Casimir bounds for Fe₉ as a 9-site fragment of the triangular lattice

All 9 sites are Fe³⁺ (s = 5/2). H = Σ J Sᵢ·Sⱼ over 12 bonds (model values, cm⁻¹):
J = 60 on 1–2, 1–3, 2–3, 2–4, 3–4, 4–5, 5–7, 6–7, 6–8, 6–9, 7–9, 8–9
Bound E₀, the lowest of its 1.0×10⁷ energies, by splitting H into solvable pieces.

Bounds are rounded outwards (lower ones down, upper ones up). Gaps, the slack and its shares come from the printed numbers.

If H is a sum of pieces, E₀ is at least the sum of their lowest eigenvalues. S(A) sums the spins on the sites A, so S(A)² = Σ s(s+1) + 2Σ Sᵢ·Sⱼ. Two such spins of sizes a and b, coupled to c (written a ⊗ b → c), have S(A)·S(B) = [c(c+1) − a(a+1) − b(b+1)]/2. Images are under the 8 symmetries generated by (6 9), (2 3) and (1 8)(2 6)(3 9)(4 7).

Minimizing each bond, E₀ ≥ −12×60×(5/2)×(5/2 + 1) = −6300. That would need S₂·S(1,3,4) = −3×8.75 = −26.25, below its minimum −21.25.

A star is a site with some of its neighbours. A linear program shares the couplings among stars:
  30 S₂·S(1,3,4) ≥ −30×(5/2)×(15/2 + 1) = −637.5; likewise S₃·S(1,2,4), S₆·S(7,8,9) and S₉·S(6,7,8)
  30 S₄·S(2,3,5) ≥ −30×(5/2)×(15/2 + 1) = −637.5; likewise S₇·S(5,6,9)
  30 S₁·S(2,3) ≥ −30×(5/2)×(5 + 1) = −450; likewise S₈·S(6,9)
  30 S₅·S(4,7) ≥ −30×(5/2)×(5 + 1) = −450
Pairs in several pieces get their full J: 2×30 = 60 on 1–2, 2–3, 2–4, 4–5 (and pairs equivalent by symmetry). So E₀ ≥ −4×637.5 − 2×637.5 − 2×450 − 450 = −5175. No weights do better: ⟨Sᵢ·Sⱼ⟩ = −7.5 on 1–2, 1–3, 4–5, 5–7, 6–8, 8–9; −6.875 on 2–3, 2–4, 3–4, 6–7, 6–9, 7–9 obeys all such inequalities at this energy. But it makes S(1,2,3)² = 26.25 + 2×(−2×7.5 − 6.875) = −17.5, below its minimum 0.75.

Adding triangles:
  60 S₄·S(2,3,5) ≥ −60×(5/2)×(15/2 + 1) = −1275; likewise S₇·S(5,6,9)
  30 S(1,2,3)² ≥ 30×(1/2)×(3/2) = 22.5; likewise S(6,8,9)²
Subtract the squares' s(s+1) terms, 180×8.75 = 1575. So E₀ ≥ −2×1275 + 2×22.5 − 1575 = −4080. Bicliques such as S(1,4)·S(2,3) gain nothing.

S(A)², S(B)² and S(A)·S(B) commute, so mixed pieces are solvable too, bonded or not:
  60 S₄·S(2,3,5) + 10 S(2,3,5)² is least at 5/2 ⊗ 15/2 → 5: 60×(−21.25) + 10×63.75 = −637.5 [2 images]
  60 S₁·S(2,3) + 15 S(2,3)² is least at 5/2 ⊗ 5 → 5/2: 60×(−15) + 15×30 = −450 [2 images]
  −20 S₅·S(2,3) + 5 S(2,3)² is least at 5/2 ⊗ 5 → 15/2: −20×12.5 + 5×30 = −100 [2 images]
Pairs in several pieces get their full J: 30 + 20 + 10 = 60 on 2–3; 20 − 20 = 0 on 2–5 (and pairs equivalent by symmetry). Subtract the squares' s(s+1) terms, 140×8.75 = 1225. So E₀ ≥ −2×637.5 − 2×450 − 2×100 − 1225 = −3600.

Any state's mean energy bounds E₀ from above. A collinear state with 2, 3, 5, 6, 9 down frustrates 2–3, 6–9 and gives −10×375 + 2×375 = −3000. In a coupled state Sᵢ acts as gᵢS(A) (projection theorem), with g = 1 at first. Joining A to B adds the energy K times the product S(A)·S(B), where K = Σ J gᵢgⱼ over the bonds between them:
  Align S(2,3) to 5: g = 1/2, inner bonds 60×6.25 = 375.
  Align S(6,9) to 5: g = 1/2, inner bonds 60×6.25 = 375.
  Align S(7,8) to 5: g = 1/2.
  S₁ with S(2,3), 5/2 ⊗ 5 → 5/2: product (8.75 − 8.75 − 30)/2 = −15, K = 2×60×(1/2) = 60, energy −900; g scales by (8.75 − 15)/8.75 = −5/7 and 12/7.
  S(1,2,3) with S₅, 5/2 ⊗ 5/2 → 5: product (30 − 8.75 − 8.75)/2 = 6.25, K = 0, energy 0; g scales by 1/2 and 1/2.
  S(1,2,3,5) with S₄, 5 ⊗ 5/2 → 5/2: product (8.75 − 30 − 8.75)/2 = −15, K = 2×60×(3/7) + 60×(1/2) = 570/7, energy −8550/7; g scales by (30 − 15)/8.75 = 12/7 and −5/7.
  S(1…5) with S(6,9), 5/2 ⊗ 5 → 15/2: product (63.75 − 8.75 − 30)/2 = 12.5, K = 0, energy 0; g scales by (8.75 + 12.5)/63.75 = 1/3 and 2/3.
  S(1…6,9) with S(7,8), 15/2 ⊗ 5 → 5/2: product (8.75 − 63.75 − 30)/2 = −42.5, K = 60×(2/7)×(1/2) + 4×60×(1/3)×(1/2) = 340/7, energy −14450/7.
So E₀ ≤ 2×375 − 900 − 8550/7 − 14450/7 = −24050/7, with S = 5/2.

method | certified E₀ | relative gap to −3528.6
12 bonds | ≥ −6300.0 | 79%
+ 27 stars | ≥ −5175.0 | 47%
+ 4 triangles | ≥ −4080.0 | 16%
+ 2 bicliques | ≥ −4080.0 | 16%
6 pieces as above | ≥ −3600.0 | 2.0%
SDP, ⟨O†O⟩ ≥ 0 for O linear in the spins (13 moments, <0.1 s) | ≥ −4200.1 | 19%
SDP, O quadratic (181 moments, 0.1 s) | ≥ −3542.8 | 0.40%
collinear | ≤ −3000.0 | 15%
coupled | ≤ −3435.7 | 2.6%
matrix-product state (56 multiplets kept, S = 5/2, 3 s) | ≤ −3528.6 | 0

Uncertified ⟨Sᵢ·Sⱼ⟩, averaged over images, in the matrix-product state (coupled state in brackets): −7.42 (−7.29) on 1–2, 6.25 (6.25) on 2–3, −7.01 (−6.76) on 2–4, −6.80 (−6.79) on 4–5. The last split's slack, −3528.6 + 3600 = 71.4, divides among its pieces by how far their means in that state (from unrounded correlations) exceed their minima:
piece | mean | minimum | share with images
−20 S₅·S(2,3) + 5 S(2,3)² | −77.9 | −100 | 62%
60 S₁·S(2,3) + 15 S(2,3)² | −440.2 | −450 | 27%
60 S₄·S(2,3,5) + 10 S(2,3,5)² | −633.8 | −637.5 | 10%
Rounding makes the shares total 99%.